Gap of a valence-bond solid of spins 2 and 3

An infinite chain repeats the sites A, B, C, of spins 2, 2, 3. H = Σhᵢ has P(4) on AB, P(3) + 2P(4) + 3P(5) on BC and P(3) + 2P(4) + 3P(5) on CA, where P(J) projects two neighbours on total spin J. Bound the bulk gap Δ.

All bounds are rounded outwards (lower ones down, upper ones up). The percentage width comes from the printed bounds, as does the percentage after “at least”, which is rounded down.

The ground state Ω has n = 1, 3, 3 spin-½ singlets on AB, BC, CA, which caps J at 3, 2, 2, and is unique by the AKLT argument. With x = Sᵢ·Sᵢ₊₁:
AB: J = 0, 1, 2, 3, 4 has x = −6, −5, −3, 0, 4, so h = (x + 6)(x + 5)(x + 3)x/2520
BC, CA: J = 1, 2, 3, 4, 5 has x = −8, −6, −3, 1, 6, so h = (x + 8)(x + 6)(5x² − 56x + 291)/7560

Upper bounds. The single mode ΣuᵢSᵢᶻΩ is orthogonal to Ω. Sᵢᶻ raises a bond's total spin J by at most 1, so the bond costs K|uᵢ − uᵢ₊₁|², with K the product of the top J's probability, the mean squared matrix element and the first penalty. Correlations are ⟨SᵢᶻSⱼᶻ⟩ = (Sᵢ+1)(Sⱼ+1)/3 times −n/(n+2) for each bond between.
bond | J: probability | squared element | K | −n/(n+2)
AB | 0: 1/10, 1: 27/100, 2: 7/20, 3: 7/25 | 3 → 4: 3/7 | 3/25 | −1/3
BC | 1: 3/5, 2: 2/5 | 2 → 3: 6/5 | 12/25 | −3/5
CA | 1: 3/5, 2: 2/5 | 2 → 3: 6/5 | 12/25 | −3/5
For uᵢ = (−1)ⁱ a cell has energy 108/25 and squared norm 334/11, so Δ ≤ 594/4175. Multiplying uᵢ by 4, 4, 1 on A, B, C changes these to 792/25 and 2524/11, so Δ ≤ 0.139. Optimizing a plane wave that alters Ω's matrix-product tensors on 1, 2, 3 sites (22, 104, 614 parameters, 2 s) gives Δ ≤ 0.139, 0.110, 0.1079 at a phase per cell of π. On 2 sites, waves with Sᶻ = 0, 1, 2 give 0.110, 0.110, 0.306.

On three sites the penalized spins of the two bonds overlap by 6j symbols. The lowest sectors of h₁ + h₂ with several states in which both bonds can be penalized:
sites | total spin | bond spins | overlaps | least nonzero level
ABC | 1 | 4 × 3 | [[1/√70]] | 70E² − 140E + 69 = 0, E = (70 − √70)/70
ABC | 2 | 4 × 3,4 | [[√21/14,1/14]] | 196E³ − 784E² + 957E − 348 = 0, E = 0.6688
ABC | 3 | 4 × 3,4,5 | [[√385/35,√55/35,√5/70]] | 980E⁴ − 6860E³ + 16261E² − 14759E + 3762 = 0, E = 0.4098
ABC | 4 | 4 × 3,4,5 | [[√231/21,3/7,1/√84]] | 588E⁴ − 4116E³ + 9451E² − 7529E + 990 = 0, E = 0.1623
BCA | 1 | 3 × 3 | [[2/5]] | 3/5
BCA | 2 | 3,4 × 3,4 | [[7/10,√21/14], [√21/14,1/14]] | (70E² − 151E + 24)(70E² − 269E + 240) = 0, E = 0.1728
BCA | 3 | 3,4,5 × 3,4,5 | [[19/60,√7/4,√77/42], [√7/4,41/140,√11/70], [√77/42,√11/70,1/210]] | (29400E² − 149450E + 182571)(29400E³ − 203350E² + 415951E − 216000) = 0, E = 0.7888
BCA | 4 | 3,4,5 × 3,4,5 | [[−7/12,√231/28,√11/6], [√231/28,87/140,3√21/70], [√11/6,3√21/70,1/30]] | (840E² − 4402E + 5249)(840E² − 5678E + 9205) = 0, E = 1.835
CAB has the same least levels as ABC.
Over all sectors, listed or not, the nonzero levels are at least 0.1622 on ABC and CAB; 0.1727 on BCA. As H² ≥ Σ(hᵢ + hᵢ₊₁)² − Σhᵢ², and h² is at most its largest weight times h, H² ≥ γH holds with γ, set by BC, equal to 0.1622 + 0.1727 − 3, which is not positive.

Lower bounds. Let εₘ be the least nonzero level of m consecutive terms with open ends. Terms more than 1 apart commute, so their products are ≥ 0, and ‖h‖ ≤ 3. Squaring the block and adding its translates, as Knabe did, then gives Δ ≥ (mεₘ − 3)/(m − 1), which no length below makes positive. More flexibly, a semidefinite program makes Σᵢⱼhᵢhⱼ/(m − |i − j|) − γΣhᵢ/m + Y⊗1 − 1⊗Y ≥ 0 on the block, where Y acts on the excited states of m − 1 terms, within each total spin. Over all translates Y cancels and only distant products are missing, so H² ≥ γH and Δ ≥ γ.
m | largest matrix | εₘ ≥ | its total spin and sites | unknowns in Y | γ | seconds
2 | 5 | 0.1622 | 4, ABC | 7 | fails (≈ −0.74) | 0.07
3 | 22 | 0.1506 | 2, ABCA | 126 | fails (≈ −0.018) | 0.3
4 | 97 | 0.1249 | 4, ABCAB | 2688 | 0.0997 | 9
5 | 433 | 0.1293 | 1, ABCABC | – | not run | 2

What mattered at m = 4. Each version of that inequality is limited by a worst block state (uncertified), whose products at distance 0, 1, … add up to about the best γ, in units of its energy. With Y = 0 it has 15, 35, 35, 15% of its energy on successive terms, whereas Y forces equal shares, on average over where the block starts.
version | % of its energy in the leading parts of h | products by distance | γ
Y = 0 | BC(3): 32, CA(3): 32, AB(4): 30, BC(4): 3, the rest: 3 | 1.055, −1.353, 0.191, 0.002 | none
no products beyond distance 1 | AB(4): 31.1, BC(3): 29.5, CA(3): 29.5, BC(4): 4.9, the rest: 5.0 | 1.099, −1.308 | none
full | BC(3): 34, CA(3): 34, AB(4): 28, BC(4): 2, the rest: 2 | 1.0413, −1.1007, 0.1557, 0.0035 | 0.0997

So 0.0997 ≤ Δ ≤ 0.1079, a width of 7.6% of the upper bound. The bound from the best explicit u above is too high by at least 28%.